Sobolev-type inequalities for a linear-plus-quartic potential in five dimensions

(a) A particle in five dimensions has H = −∇² + V with V = 4r⁴ + r/2 (ħ²/2m = 1). E₀ is its lowest energy. Bound E₀ from below by integrals over the classically allowed region.
(b) As in (a), with V = 4r⁴ + 4r.
(c) As in (a), with V = 4r⁴ + 9r.

Bounds are rounded outwards (lower ones down, upper ones up), and integrals are rounded up. Gaps and percentages come from the rounded numbers as printed.

(a) The ground state has no node, so work among radial states. Here ∇²ψ = ψ″ + 4ψ′/r, with weight r⁴.

On the line, a well −v binds with energy at most κ², where κ^(2p − 1) = Cₚ∫vᵖ, C₁ = 1/2, C₂ = 3/16 and C₃ = 5/36 (Keller's sharp form of Sobolev's inequality). In the variable ln r, H ≥ μ says that the well r²(μ − V) binds with κ ≤ 3/2. V increases, so for μ = V(R) it is enough that Cₚ∫r^(2p − 1)(μ − V)ᵖ dr over (0, R) is at most (3/2)^(2p − 1).

With r = Rs, μ − V = a(1 − s⁴) + b(1 − s), where a = 4R⁴ and b = R/2. Let Iₚ = ∫r^(2p − 1)(μ − V)ᵖ over (0, R).

I₁ = R²(a/3 + b/6) = 4R⁶/3 + R³/12. At R = 1.13, with each term rounded up, that is at most 2.776 + 0.121 = 2.897, within the allowed 3, so E₀ ≥ 4·1.13⁴ + (1/2)·1.13 > 7.08.

I₂ = R⁴(a²/12 + 13ab/180 + b²/60) = 4R¹²/3 + 13R⁹/90 + R⁶/240. At R = 1.23, with each term rounded up, that is at most 15.99 + 0.94 + 0.02 = 16.95, within the allowed 18, so E₀ ≥ 4·1.23⁴ + (1/2)·1.23 > 9.77.

I₃ = R⁶(8a³/315 + 12a²b/385 + 41ab²/3080 + b³/504) = 512R¹⁸/315 + 96R¹⁵/385 + 41R¹²/3080 + R⁹/4032. At R = 1.2, with each term rounded up, that is at most 43.28 + 3.85 + 0.12 + 0.01 = 47.26, within the allowed 2187/40, so E₀ ≥ 4·1.2⁴ + (1/2)·1.2 = 5559/625 > 8.89.

Upper bound. The mean energy of any trial state is at least E₀. The state ψ = e^(−a²r²/2) has ⟨rⁿ⁺²⟩/⟨rⁿ⟩ = (n + 5)/(2a²) and ⟨r⟩ = 8/(3√π·a), and kinetic energy 5a²/2. So ⟨H⟩ = 5a²/2 + 35/a⁴ + 4/(3√π·a), which has a minimum near a = 1.75, and a = 7/4 gives E₀ ≤ 245/32 + 1280/343 + 16/(21√π) < 11.82.

So 9.77 ≤ E₀ ≤ 11.82, a gap of 17% of the zero-point energy. Numerically (uncertified) E₀ ≈ 11.722. On the same scale the lower bounds 7.08, 9.77 and 8.89 miss it by 40%, 17% and 24%, and the upper by 0.84%.

(b) With r = Rs, μ − V = a(1 − s⁴) + b(1 − s), where a = 4R⁴ and b = 4R.

I₁ = R²(a/3 + b/6) = 4R⁶/3 + 2R³/3. At R = 1.08, with each term rounded up, that is at most 2.116 + 0.84 = 2.956, within the allowed 3, so E₀ ≥ 4·1.08⁴ + 4·1.08 > 9.76.

I₂ = R⁴(a²/12 + 13ab/180 + b²/60) = 4R¹²/3 + 52R⁹/45 + 4R⁶/15. At R = 1.19, with each term rounded up, that is at most 10.76 + 5.53 + 0.76 = 17.05, within the allowed 18, so E₀ ≥ 4·1.19⁴ + 4·1.19 > 12.78.

I₃ = R⁶(8a³/315 + 12a²b/385 + 41ab²/3080 + b³/504) = 512R¹⁸/315 + 768R¹⁵/385 + 328R¹²/385 + 8R⁹/63. At R = 1.16, with each term rounded up, that is at most 23.51 + 18.49 + 5.06 + 0.49 = 47.55, within the allowed 2187/40, so E₀ ≥ 4·1.16⁴ + 4·1.16 > 11.88.

Upper bound. The state ψ = e^(−a²r²/2) has ⟨rⁿ⁺²⟩/⟨rⁿ⟩ = (n + 5)/(2a²) and ⟨r⟩ = 8/(3√π·a), and kinetic energy 5a²/2. So ⟨H⟩ = 5a²/2 + 35/a⁴ + 32/(3√π·a), which has a minimum near a = 1.81, and a = 9/5 gives E₀ ≤ 81/10 + 21875/6561 + 160/(27√π) < 14.78.

So 12.78 ≤ E₀ ≤ 14.78, a gap of 14% of the zero-point energy. Numerically (uncertified) E₀ ≈ 14.720. On the same scale the lower bounds 9.76, 12.78 and 11.88 miss it by 34%, 13% and 19%, and the upper by 0.41%.

(c) With r = Rs, μ − V = a(1 − s⁴) + b(1 − s), where a = 4R⁴ and b = 9R.

I₁ = R²(a/3 + b/6) = 4R⁶/3 + 3R³/2. At R = 1, with each term rounded up, that is at most 1.334 + 1.5 = 2.834, within the allowed 3, so E₀ ≥ 4 + 9 = 13.

I₂ = R⁴(a²/12 + 13ab/180 + b²/60) = 4R¹²/3 + 13R⁹/5 + 27R⁶/20. At R = 1.14, with each term rounded up, that is at most 6.43 + 8.46 + 2.97 = 17.86, within the allowed 18, so E₀ ≥ 4·1.14⁴ + 9·1.14 > 17.015.

I₃ = R⁶(8a³/315 + 12a²b/385 + 41ab²/3080 + b³/504) = 512R¹⁸/315 + 1728R¹⁵/385 + 3321R¹²/770 + 81R⁹/56. At R = 1.11, with each term rounded up, that is at most 10.64 + 21.48 + 15.09 + 3.71 = 50.92, within the allowed 2187/40, so E₀ ≥ 4·1.11⁴ + 9·1.11 > 16.062.

Upper bound. The state ψ = e^(−a²r²/2) has ⟨rⁿ⁺²⟩/⟨rⁿ⟩ = (n + 5)/(2a²) and ⟨r⟩ = 8/(3√π·a), and kinetic energy 5a²/2. So ⟨H⟩ = 5a²/2 + 35/a⁴ + 24/(√π·a), which has a minimum near a = 1.90, and a = 15/8 gives E₀ ≤ 1125/128 + 28672/10125 + 64/(5√π) < 18.843.

So 17.015 ≤ E₀ ≤ 18.843, a gap of 9.7% of the zero-point energy. Numerically (uncertified) E₀ ≈ 18.8146. On the same scale the lower bounds 13.000, 17.015 and 16.062 miss it by 31%, 9.6% and 15%, and the upper by 0.15%.